Relaxation rate of a facilitated spin chain

In equilibrium the sites of an infinite chain independently hold 0 or 1, with probabilities 2/3 and 1/3. Site i is redrawn at rate 1 if at least one of the sets {i + 1}, {i + 3} and {i − 1, i + 2} holds only 1's, and is frozen otherwise. Bound the generator's gap Δ.

All bounds are rounded outwards (lower ones down, upper ones up).

Minus the generator is H = Σhᵢ, where hᵢ = g(1 − average over site i), and the rate g depends on the context, which is written with a dot for that site. A site with 111 on its right is always mobile, so that string can spread to free any site, and only constants are invariant.

On 2 free sites (in parentheses) between fixed ones, the nonzero blocks of H are
0(00,01,10,11)001 (and 5 more with this spectrum): [[1,−1,0,0], [−2,3,0,−1], [0,0,1,−1], [0,−2,−2,4]]/3, characteristic polynomial x(x − 1)(3x² − 6x + 1), eigenvalues 0, (3 − √6)/3, 1, (3 + √6)/3
0(00,01,10,11)011 (and 7 more with this spectrum): [[2,−1,−1,0], [−2,3,0,−1], [−2,0,3,−1], [0,−2,−2,4]]/3, eigenvalues 0, 1 (×2), 2
0(01,11)000 (and 1 more with this spectrum): [[1,−1], [−2,2]]/3, eigenvalues 0, 1

On 3 free sites, the slowest blocks of H are
0(000,001,010,011,100,101,110,111)001: [[1,−1,0,0,0,0,0,0], [−2,3,0,−1,0,0,0,0], [0,0,2,−1,0,0,−1,0], [0,−2,−2,5,0,0,0,−1], [0,0,0,0,1,−1,0,0], [0,0,0,0,−2,3,0,−1], [0,0,−2,0,0,0,3,−1], [0,0,0,−2,0,−2,−2,6]]/3, characteristic polynomial x(x − 1)²(3x² − 6x + 1)(9x³ − 36x² + 33x − 2), eigenvalues 0, 0.0652, (3 − √6)/3, 1 (×2), 1.29, …
0(000,001,010,011,100,101,110,111)010: [[1,0,−1,0,0,0,0,0], [0,1,0,−1,0,0,0,0], [−2,0,4,−1,0,0,−1,0], [0,−2,−2,5,0,0,0,−1], [0,0,0,0,1,0,−1,0], [0,0,0,0,0,1,0,−1], [0,0,−2,0,−2,0,5,−1], [0,0,0,−2,0,−2,−2,6]]/3, characteristic polynomial x(x − 1)(3x² − 6x + 1)²(3x² − 9x + 2), eigenvalues 0, (3 − √6)/3 (×2), (9 − √57)/6, 1, (3 + √6)/3 (×2), …

Upper bounds. A test function Σₓe^(ikx)uₓ gives Δ ≤ f/S, its Dirichlet form over its variance, per site. Below, [w] is 1 where the string w occurs and 0 elsewhere. For u = [000000] at k = 0, f sums probability × rate × |change|² over one direction of each move that contributes: 00000(1→0)001 128/19683 × 2/3 × 9; 00000(1→0)011 64/19683 × 2/3 × 4; 00000(1→0)1 32/2187 × 2/3 × 1; 10000(1→0)001 64/19683 × 2/3 × 4; 10000(1→0)011 32/19683 × 2/3 × 1; 1000(1→0)001 32/6561 × 2/3 × 1. S is the Fourier sum of the covariances at all distances, and both come from unrounded values. The best few distinct bounds from each length of string, with k the best multiple of π/2 or π/3 for each u:
u | mean | covariance at distance 0, 1, … | k | S | f | Δ ≤
[0] | 2/3 | 2/9 | 0 | 2/9 | 98/729 | 49/81
[00] | 4/9 | 20/81, 8/81 | 0 | 4/9 | 152/729 | 38/81
[10] | 2/9 | 14/81, −4/81 | π | 22/81 | 122/729 | 61/99
[000] | 8/27 | 152/729, 80/729, 32/729 | 0 | 376/729 | 520/2187 | 65/141
[100] | 4/27 | 92/729, −16/729, −16/729 | π/2 | 124/729 | 224/2187 | 56/93
[0000] | 16/81 | 1040/6561, 608/6561, 320/6561, 128/6561 | 0 | 3152/6561 | 1040/6561 | 65/197
[00000] | 32/243 | 0.114, 0.0704, 0.0412, 0.0217, … | 0 | 7840/19683 | 2080/19683 | 13/49
[000000] | 64/729 | 0.0801, 0.0508, 0.0313, 0.0183, … | 0 | 0.308 | 0.0704 | 0.229
Optimizing u on 2, 3, 7, 9 sites (2, 4, 64, 256 parameters, 0.5 s) gives Δ ≤ 0.468, 0.445, 0.172, 0.143 at k = 0.

Lower bounds. Let εₘ be the least nonzero level of m consecutive terms with the worst fixed boundary. Terms more than 3 apart commute, so their products are ≥ 0, and ‖h‖ ≤ 1. Squaring the block and adding its translates, as Knabe did, then gives Δ ≥ (mεₘ − 3²)/(m − 3), which no length below makes positive. More flexibly, a semidefinite program makes Σᵢⱼhᵢhⱼ/(m − |i − j|) − γΣhᵢ/m + Y⊗1 − 1⊗Y ≥ 0 on the block, where Y acts on the excited states of m − 1 terms, within each class of strings that they connect. Over all translates Y cancels and only distant products are missing, so H² ≥ γH and Δ ≥ γ.
m | largest matrix | εₘ ≥ | that boundary | unknowns in Y | γ | seconds
4 | 16 | 0.1102 | 0…001 | 406 | fails (≈ −0.39) | 0.1
5 | 32 | 0.1103 | 0…001 | 1750 | fails (≈ −0.18) | 2
6 | 64 | 0.0924 | 0…001 | 7254 | fails (≈ −0.10) | 71
7 | 128 | 0.1003 | 0…001 | – | not run | 0.2
8 | 256 | 0.0981 | 0…001 | – | not run | 0.7

So Δ ≤ 0.143, and none of these lower bounds is positive.